Ising triangular-lattice fragment of six spins with a mode that stretches one bond and shortens another

With Pauli matrices X, Y, Z, and no cut-off on the quanta, whose energy is the unit,
H = h + a†a + gV(a + a†), g = 1,
h = X₁ + X₂ + X₃ + X₄ + X₅ + X₆ + 0.25(Z₁Z₂ + Z₂Z₃ + Z₂Z₆ + Z₃Z₄ + Z₃Z₆ + Z₄Z₅ + Z₄Z₆),
V = Z₂Z₃ − Z₄Z₅.
Enclose the lowest energy E.

Bounds are rounded outwards (lower ones down, upper ones up). Gaps come from the printed numbers.

h has the lowest level −6.100. With |A|² = A†A, dropping |a + gV|² leaves h − V² ≥ −8.563, where
V² = 2 − 2Z₂Z₃Z₄Z₅.
The bound ignores the commutators
C = [h, V] = −2i(Y₂Z₃ + Z₂Y₃ − Y₄Z₅ − Z₄Y₅),
D = [V, C] = −4(X₂ + X₃ + X₄ + X₅),
C†C = 16 + 8(X₂X₃ + X₄X₅) − 8(Y₂Z₃Y₄Z₅ + Y₂Z₃Z₄Y₅ + Z₂Y₃Y₄Z₅ + Z₂Y₃Z₄Y₅).

Eigenstates have ⟨[H, Va]⟩ = ⟨(C − V)a − gV²⟩ = 0. Adding cg times this and its adjoint turns the square into |a + g(1 − c)V − gcC|², and leaves h − g²[(1 + c²)V² − c(1 − c)D + c²C†C]. Its lowest level, a lower bound on E for any c, is at least −8.176 at c = 0.03, −7.957 at 0.05, −7.531 at 0.1, −7.644 at 0.15 and −8.802 at 0.2 (near the best of eleven values tried, 20 ms in all). For c = 0.1 the operator is
h − 1.01V² + 0.09D − 0.01C†C = −2.18 + X₁ + X₆ + 0.64(X₂ + X₃ + X₄ + X₅) + 0.25(Z₁Z₂ + Z₂Z₃ + Z₂Z₆ + Z₃Z₄ + Z₃Z₆ + Z₄Z₅ + Z₄Z₆) − 0.08(X₂X₃ + X₄X₅) + 0.08(Y₂Z₃Y₄Z₅ + Y₂Z₃Z₄Y₅ + Z₂Y₃Y₄Z₅ + Z₂Y₃Z₄Y₅) + 2.02Z₂Z₃Z₄Z₅.

The adiabatic bound works with the coordinate q = (a + a†)/2 instead. The zero-point energy of an oscillator of frequency κ gives a†a ≥ (1 − κ²)q² − (1 − κ)/2, and what is left can be minimized at each q. The lowest level of h + 2qV is concave in q, so it lies above its chords, and its slope is at most 4 in size. At q = −2.4, −2, …, 2.4 it is at least −12.567, −11.103, −9.696, −8.385, −7.247, −6.421, −6.1, −6.396, −7.206, −8.337, −9.646, −11.054, −12.521. With κ = 0.1 the worst piece is −4.068 + 3.5175q + 0.99q² − 0.45, at q ≈ −1.777, so E ≥ −7.643. A finer and wider grid gives −7.634 at κ = 0.1, and a coherent state at q = −1.7 gives E ≤ −7.150.

Ritz gives −6.487 with 1 quantum, −6.686 with 2, −6.982 with 4, −7.208 with 8 and −7.2258038 with 16. From below, E ≥ x if every 64×64 pivot Fₙ = h + n − x − (n + 1)g²VFₙ₊₁⁻¹V is positive, where a completed square shows Fₙ ≥ n/2 for large n. With that and Ritz at 32 quanta, E is in [−7.2258050, −7.2258049] (0.2 s). Relative to the shift from h's level (≈ 1.13) the gaps are 118% (square), 27% (commutator) and 36% (adiabatic).

uncertified means | h | V² | D | C†C
lowest level at c = 0 | −5.66 | 2.90 | 14.09 | 17.56
at c = 0.1 | −5.39 | 3.13 | 12.86 | 14.10
Ritz state, with ⟨a†a⟩ ≈ 2.7 | −4.28 | 3.39 | 8.37 | 30.80

As g varies, with the lower bounds on the left:
g | square | commutator (c) | adiabatic (κ) | E | coherent state
0.25 | −6.226 | −6.146 (0.15) | −6.137 (0.93) | [−6.126, −6.125] | −6.099
0.5 | −6.626 | −6.298 (0.15) | −6.255 (0.7) | [−6.214, −6.213] | −6.099
0.75 | −7.371 | −6.598 (0.2) | −6.563 (0.25) | [−6.429, −6.428] | −6.143
1 | −8.563 | −7.531 (0.1) | −7.634 (0.1) | [−7.226, −7.225] | −7.150
1.5 | −12.626 | −11.757 (0.05) | −12.138 (0.05) | [−11.653, −11.652] | −11.637
2 | −19.076 | −18.512 (0.03) | −18.978 (0) | [−18.481, −18.480] | −18.477